Li₄Be¹⁵⁺ as a square pyramid: a lower bound from the local energy of a combination of Slater functions

An electron moves around these fixed nuclei, with positions (x, y, z) in bohr:
  1: charge 4 at (0, 0, 0.352)
  2: charge 3 at (0.566, 0, −0.208)
  3: charge 3 at (0, 0.566, −0.208)
  4: charge 3 at (−0.566, 0, −0.208)
  5: charge 3 at (0, −0.566, −0.208)
E is the ground-state energy. In atomic units, without the constant repulsion between the nuclei, H = −∇²/2 + V, where V is the sum over the nuclei of −(charge)/(distance from the nucleus). Write Δ for ∇².
A variational calculation with many Gaussians gives E ≈ −24.58 (computed). The task is to prove a lower bound without a basis set.

Terms that are alike share a coefficient, and are written as sums:
  Σ is over all the nuclei
  Σ_B is over nuclei 2, 3, 4 and 5
  Σ_K is over the pairs (1, 2), (1, 3), (1, 4) and (1, 5), 0.80 apart
  Σ_L is over the pairs (2, 3), (2, 5), (3, 4) and (4, 5), 0.80 apart
  Σ_M is over the pairs (2, 4) and (3, 5), 1.1 apart
  Σ_U is over the triples (1, 2, 4) and (1, 3, 5)
Inside a sum, a, b and d are the electron's distances from the first, second and third nucleus. So |∇a| = 1 and Δa = 2/a, and c = ∇a·∇b is the cosine of the angle between the directions to the two nuclei. Also r² = x² + y² + z².

For a positive function P, which may have cusps but no kink across a surface, the local energy of φ = P is
  W = Hφ/φ = V − ΔP/(2P).
For any state ψ, integration by parts gives ⟨ψ|H − W|ψ⟩ = ∫|∇ψ − ψ∇φ/φ|²/2 ≥ 0, so E ≥ inf W (Barta's inequality). If P is a linear combination of fixed functions, W ≥ a given bound is one linear constraint on the coefficients for each point, so the best bound comes from linear programs, and needs no integrals. Only a few constraints are active. Adding a multiple of f to P changes W at the rate ((V − W)f − Δf/2)/P. The sum of these rates, weighted by the active constraints' Lagrange multipliers, is the rate at which the best bound starts to change, so it gives the coefficient's sign. The exception is an f that outgrows P far away, as a negative coefficient would then make P negative. Limits are for ε → 0⁺. Where W diverges, the constraint is that its leading coefficient is not negative, and the rates are those of that coefficient. The rates use the printed coefficients. Multipliers and optimized values are only computed. The multipliers add up to 1, apart from those where W diverges, and negligible ones are left out. “Proved” means that P > 0 and W ≥ the bound were verified for all configurations by interval arithmetic on boxes, with 1/r as a coordinate far away, and with each pole bounded through its coefficient. Proved bounds are rounded down, and the gaps and their percentages come from the bounds and E as printed.

Far away, W tends to −k²/2 if P falls off as exp(−kr), so the bound can only approach E if k ≤ √(−2E) ≈ 7.01. Start with equal orbitals on all the nuclei, P = Σ(exp(−6.7a)). At a nucleus, W has a pole with coefficient 6.7/P minus the charge. For one nucleus of each kind:
  nucleus 1: P ≈ 1.019, coefficient 2.575
  nucleus 2: P ≈ 1.015, coefficient 3.601
No pole is negative, and E ≥ −39.4 is proved, which leaves a gap of 15 to the computed E. W is lowest at (0, 0, −0.12), 0.47 from nucleus 1, which is constraint (1).

Each new term comes from a scan of simple ones, with exponents and constants sized from the variational calculation. Every candidate in turn is added, with all the coefficients roughly optimized, and is set aside if that fails or makes them very large. One of the rest is picked by how close its bound comes to the computed E, with a penalty for a long formula. The other candidates shown are sampled afterwards, favouring those that gain, but leaving out any that beat it or nearly tie. Pairs of the candidates shown are tried too, though some may be skipped. A pair is kept only if it looks clearly better than those tried that include the term picked and have no tiny coefficient. The search also tries dropping a term that it added earlier. These tries are reported only when they are adopted.

Round 1. About 80 candidates are tried for a term βf, including these:
  f = Σ_L((a − b)² exp(−3.35a − 3.35b)), Δf = Σ_L((4(a − b)/a − 6.7(a − b)²/a − 4(a − b)/b − 6.7(a − b)²/b + 4(1 − c) + 22.445(1 + c)(a − b)²) exp(−3.35a − 3.35b)).
  f = Σ_U((a + b + d) exp(−2.3a − 2.3b − 2.3d)).
  f = Σ_L(b exp(−6.7a) + a exp(−6.7b)), Δf = Σ_L((2/b − 13.4b/a + 44.89b − 13.4c) exp(−6.7a) + (2/a − 13.4a/b + 44.89a − 13.4c) exp(−6.7b)). It outgrows P far away, so β ≥ 0.
  f = Σ_M((a − b)² exp(−3.35a − 3.35b)), Δf = Σ_M((4(a − b)/a − 6.7(a − b)²/a − 4(a − b)/b − 6.7(a − b)²/b + 4(1 − c) + 22.445(1 + c)(a − b)²) exp(−3.35a − 3.35b)).
  f = Σ_K((a + b) exp(−3.35a − 3.35b)), Δf = Σ_K((2/a − 6.7(a + b)/a + 2/b − 6.7(a + b)/b − 13.4(1 + c) + 22.445(1 + c)(a + b)) exp(−3.35a − 3.35b)). It outgrows P far away, so β ≥ 0.
  f = Σ_K(a² exp(−6.7b)), Δf = Σ_K((6 − 13.4a²/b + 44.89a² − 26.8ac) exp(−6.7b)). It outgrows P far away, so β ≥ 0.
With all the coefficients optimized again:
  f | rate at (1) | best β | bound
  Σ_L((a − b)² exp(−3.35a − 3.35b)) | −1.3 | −4.7 | −34.9
  Σ_U((a + b + d) exp(−2.3a − 2.3b − 2.3d)) | 11 | 8.6 | −27.1
  Σ_L(b exp(−6.7a) + a exp(−6.7b)) | −2.8 | no gain (meaning under about 1% of what is left to gain)
  Σ_M((a − b)² exp(−3.35a − 3.35b)) | −1.3 | −4.7 | −36.8
  Σ_K((a + b) exp(−3.35a − 3.35b)) | 15 | 5.8 | −28.0
  Σ_K(a² exp(−6.7b)) | −2.8 | no gain
Keep Σ_U((a + b + d) exp(−2.3a − 2.3b − 2.3d)), so that P = Σ(exp(−6.7a)) + β Σ_U((a + b + d) exp(−2.3a − 2.3b − 2.3d)).
With β = 8.6, E ≥ −27.1 is proved, which leaves a gap of 2.5.
At the optimum, the active constraints are:
  (1) (0.43, 0.43, −0.3), 0.46 from nuclei 2 and 3: multiplier 0.58
  (2) (0, 0, 0.225), 0.13 from nucleus 1: multiplier 0.42

Round 2. About 80 candidates are tried for a term γf, including these:
  f = Σ_M(exp(−3.35a − 3.35b)), Δf = Σ_M((−6.7/a − 6.7/b + 22.445(1 + c)) exp(−3.35a − 3.35b)).
  f = Σ_B(exp(−6.7a)), Δf = Σ_B((44.89 − 13.4/a) exp(−6.7a)).
  f = Σ_U(exp(−2.3a − 2.3b − 2.3d)).
  f = Σ_K((b² − a²) exp(−10b)), Δf = Σ_K((20a²/b − 60b − 100a² + 40ac + 100b²) exp(−10b)).
  f = z exp(−6.7√(0.1 + r²))/(0.1 + r²), Δf = (−33.5z/((0.1 + r²)√(0.1 + r²)) − 10z/(0.1 + r²)² + 44.89r²z/(0.1 + r²)² + 33.5r²z/((0.1 + r²)²√(0.1 + r²)) + 8r²z/(0.1 + r²)³) exp(−6.7√(0.1 + r²)).
With all the coefficients optimized again:
  f | rates at (1), (2) | weighted sum | best γ | bound
  Σ_M(exp(−3.35a − 3.35b)) | 0.084, −0.28 | −0.069 | −2.0 | −27.01
  Σ_B(exp(−6.7a)) | −1.5, −0.95 | −1.3 | −0.76 | −26.11
  Σ_U(exp(−2.3a − 2.3b − 2.3d)) | −0.026, 0.15 | 0.048 | no gain
  Σ_K((b² − a²) exp(−10b)) | 1.2, −0.033 | 0.68 | 0.48 | −26.82
  z exp(−6.7√(0.1 + r²))/(0.1 + r²) | 0.11, 2.2 | 0.99 | 0.35 | −26.94
Keep Σ_B(exp(−6.7a)), so that P = Σ(exp(−6.7a)) + β Σ_U((a + b + d) exp(−2.3a − 2.3b − 2.3d)) + γ Σ_B(exp(−6.7a)).
With γ = −0.7 and β = 7, E ≥ −26.16 is proved, which leaves a gap of 1.6.
At the optimum, the active constraints are:
  (1) (0, 0.04, 0.69), 0.34 from nucleus 1: multiplier 0.58
  (2) (0.29, 0.58, −0.28), 0.30 from nucleus 3: multiplier 0.42

Round 3. So far k = 6.7. Try other values in P = Σ(exp(−ka)) + β Σ_U((a + b + d) exp(−ka/3 − kb/3 − kd/3)) + γ Σ_B(exp(−ka)), with k/3 rounded up to two digits, optimizing the coefficients for each:
  k = 5: −27.86
  k = 5.6: −27.26
  k = 6: −26.96
  k = 6.5: −26.22
  k = 6.7: −26.12
  k = 7: −27.17
So k stays at 6.7.

Round 4. About 80 candidates are tried for a term δf, including these:
  f = Σ_K((a + b) exp(−3.35a − 3.35b)). It outgrows P far away, so δ ≥ 0.
  f = Σ_K(exp(−5a − 5b)), Δf = Σ_K((−10/a − 10/b + 50 + 50c) exp(−5a − 5b)).
  f = Σ_K(exp(−10a − 10b)), Δf = Σ_K((−20/a − 20/b + 200 + 200c) exp(−10a − 10b)).
With all the coefficients optimized again:
  f | rates at (1), (2) | weighted sum | best δ | bound
  Σ_K((a + b) exp(−3.35a − 3.35b)) | 0.33, 0.28 | 0.31 | 1.2 | −25.94
  Σ_K(exp(−5a − 5b)) | −0.38, −0.28 | −0.34 | −0.28 | −26.04
  Σ_K(exp(−10a − 10b)) | −0.0021, −0.0039 | −0.0029 | −7.5 | −26.10
Keep Σ_K((a + b) exp(−3.35a − 3.35b)), so that P = Σ(exp(−6.7a)) + β Σ_U((a + b + d) exp(−2.3a − 2.3b − 2.3d)) + γ Σ_B(exp(−6.7a)) + δ Σ_K((a + b) exp(−3.35a − 3.35b)).
With δ = 1, γ = −0.77 and β = 5, E ≥ −25.96 is proved, which leaves a gap of 1.4.
At the optimum, the active constraints are:
  (1) (0.22, 0.48, −0.33), 0.27 from nucleus 3: multiplier 0.81
  (2) (0, 0, 0.19), 0.16 from nucleus 1: multiplier 0.19

Round 5. About 80 candidates are tried for a term ηf, including these:
  f = Σ_K((b² − a²) exp(−10b)).
  f = Σ_K(exp(−6.7a − 3.35b)), Δf = Σ_K((−13.4/a − 6.7/b + 11.2225(5 + 4c)) exp(−6.7a − 3.35b)).
  f = Σ_L(exp(−3.35a − 3.35b)/(a + b)), Δf = Σ_L((−6.7/(a(a + b)) − 6.7/(b(a + b)) + 22.445(1 + c)/(a + b) − 2/(a(a + b)²) − 2/(b(a + b)²) + 13.4(1 + c)/(a + b)² + 4(1 + c)/(a + b)³) exp(−3.35a − 3.35b)).
  f = exp(−6.7√(0.5 + r²)), Δf = (44.89r²/(0.5 + r²) + 6.7r²/((0.5 + r²)√(0.5 + r²)) − 20.1/√(0.5 + r²)) exp(−6.7√(0.5 + r²)).
With all the coefficients optimized again:
  f | rates at (1), (2) | weighted sum | best η | bound
  Σ_K((b² − a²) exp(−10b)) | 2.7, −0.031 | 2.2 | 0.065 | −25.83
  Σ_K(exp(−6.7a − 3.35b)) | −0.19, 2.0 | 0.23 | 0.11 | −25.93
  Σ_L(exp(−3.35a − 3.35b)/(a + b)) | 3.7, −0.77 | 2.9 | 0.047 | −25.87
  exp(−6.7√(0.5 + r²)) | −0.014, −0.032 | −0.017 | −24 | −25.63
Keep exp(−6.7√(0.5 + r²)), so that P = Σ(exp(−6.7a)) + β Σ_U((a + b + d) exp(−2.3a − 2.3b − 2.3d)) + γ Σ_B(exp(−6.7a)) + δ Σ_K((a + b) exp(−3.35a − 3.35b)) + η exp(−6.7√(0.5 + r²)).
With η = −23, δ = 2.4, γ = −0.8 and β = 5.4, E ≥ −25.64 is proved, which leaves a gap of 1.1.

In all, P = Σ(exp(−6.7a)) + 5.4 Σ_U((a + b + d) exp(−2.3a − 2.3b − 2.3d)) − 0.8 Σ_B(exp(−6.7a)) + 2.4 Σ_K((a + b) exp(−3.35a − 3.35b)) − 23 exp(−6.7√(0.5 + r²))
gives E ≥ −25.64. The gap is 4.3% of the binding energy, −E.